Quantum Max Cut on a triangle-free graph with 10 vertices and 14 edges

On 10 qubits, hᵢⱼ = (1 − SWAPᵢⱼ)/2 projects on a singlet. Bound the top eigenvalue λ of Σ hᵢⱼ over the 14 edges 1–2, 1–4, 2–3, 2–8, 3–4, 3–9, 4–5, 4–7, 5–6, 6–7, 7–8, 7–10, 8–9, 9–10.

Bounds are rounded outwards (lower ones down, upper ones up). Percentages come from the printed bounds, and the share of λ that the matching achieves is rounded down.

Any state's score bounds λ from below. A maximum cut, {1,3,5,7,8,10} | {2,4,6,9}, misses 7–8, 7–10, and scores 12/2 as a product state. Singlets on the matching 1–4, 2–8, 3–9, 5–6, 7–10 leave 1/4 on the other edges, and score 5 + 9/4 = 7.25.

From above, a star of d edges has Σh ≤ (d+1)/2, so the positive parts of 2⟨h⟩ − 1 form a fractional matching. Its dual, yᵢ + yⱼ ≥ 1 with y = 1/2 on every vertex, gives λ ≤ (14 + 5)/2 = 9.5.

Squares of Hermitian operators are nonnegative, and expand by h² = h and {hᵢⱼ, hᵢₖ} = (hᵢⱼ + hᵢₖ − hⱼₖ)/2. Images are under (1 10)(2 9)(3 8)(4 7)(5 6).
  (2 − (h₁,₂ + h₂,₃ + h₂,₈))² = 4 − 2(h₁,₂ + h₂,₃ + h₂,₈) − 0.5(h₁,₃ + h₁,₈ + h₃,₈), weight 25, 2 images
  (4 − 2(h₁,₄ + h₃,₄) − (h₄,₅ + h₄,₇))² = 16 − 8(h₁,₄ + h₃,₄) − 4.5(h₄,₅ + h₄,₇) − 2h₁,₃ − (h₁,₅ + h₁,₇ + h₃,₅ + h₃,₇) − 0.5h₅,₇, weight 4, 2 images
  (6 − 3(h₁,₄ + h₃,₄) − 2h₄,₅ − h₄,₇)² = 36 − 18(h₁,₄ + h₃,₄) − 13h₄,₅ − 7h₄,₇ − 4.5h₁,₃ − 3(h₁,₅ + h₃,₅) − 1.5(h₁,₇ + h₃,₇) − h₅,₇, weight 1, 2 images
  (4 − 2h₄,₅ − 3h₅,₆)² = 16 − 9h₄,₅ − 12h₅,₆ − 3h₄,₆, weight 2, 2 images
The weighted sum is ≥ 0, with constant 2×25×4 + 2×4×16 + 2×36 + 2×2×16 = 464. Dropping non-edges, each coefficient of −h should reach 50:
  1–2, 9–10: 25×2 = 50
  1–4, 7–10: 4×8 + 18 = 50
  2–3, 8–9: 25×2 = 50
  2–8, 3–9: 25×2 = 50
  3–4, 7–8: 4×8 + 18 = 50
  4–5, 6–7: 4×4.5 + 13 + 2×9 = 49, short by 1 each
  4–7: 2×4×4.5 + 2×7 = 50
  5–6: 2×2×12 = 48, short by 2
Since h ≤ 1, λ ≤ (464 + 4)/50 = 9.36.

Diagonalization certifies 8.71594 ≤ λ ≤ 8.71595. Measured from the lower end, the stars are 9.0% off and these squares 7.4%. At level k of a hierarchy, a semidefinite program finds the best sum of squares of degree-k polynomials in Paulis or swaps:
  Pauli level 1 (25 moments): λ ≤ 12.6437, 45% off
  swap level 1 (355 moments, 0.1 s): λ ≤ 8.8563, 1.6% off
  Pauli level 2 (355 moments, 0.2 s): λ ≤ 8.7441, 0.32% off
  swap level 1 plus products of two edges (1149 moments, 2 s): λ ≤ 8.71595, <0.001% off

Uncertified ⟨h⟩ at swap level 1 (in brackets, the top eigenstate), for one edge of each symmetry class: 0.65 (0.62) on 1–2, 0.72 (0.78) on 1–4, 0.70 (0.74) on 2–3, 0.57 (0.51) on 2–8, 0.59 (0.61) on 3–4, 0.56 (0.47) on 4–5, 0.41 (0.36) on 4–7, 0.86 (0.90) on 5–6. The relaxation puts 12.011 on the 36 pairs within {1…9}, where a total spin ≥ 1/2 allows (9 − 1)(9 + 3)/8 = 12. That constraint with its symmetry images gains almost nothing.

Total spin 5 scores 0. For each lower total spin S, the top eigenvalue, and its bound from swap level 1 with ⟨hS²⟩ = S(S+1)⟨h⟩ imposed:
  S = 4, irrep [9,1], dimension 10 − 1 = 9: x/2 ≈ 2.977, where x⁴ − 13x³ + 57x² − 99x + 56 = 0; bound 2.977
  S = 3, irrep [8,2], dimension 45 − 10 = 35: 5.287; bound 5.518
  S = 2, irrep [7,3], dimension 120 − 45 = 75: 6.963; bound 7.410
  S = 1, irrep [6,4], dimension 210 − 120 = 90: 8.322; bound 8.540
  S = 0, irrep [5,5], dimension 252 − 210 = 42: 8.716; bound 8.797
Only S = 0 has a bound reaching λ.

By the printed squares alone, the matching achieves 7.25/9.36 ≥ 77.4% of λ.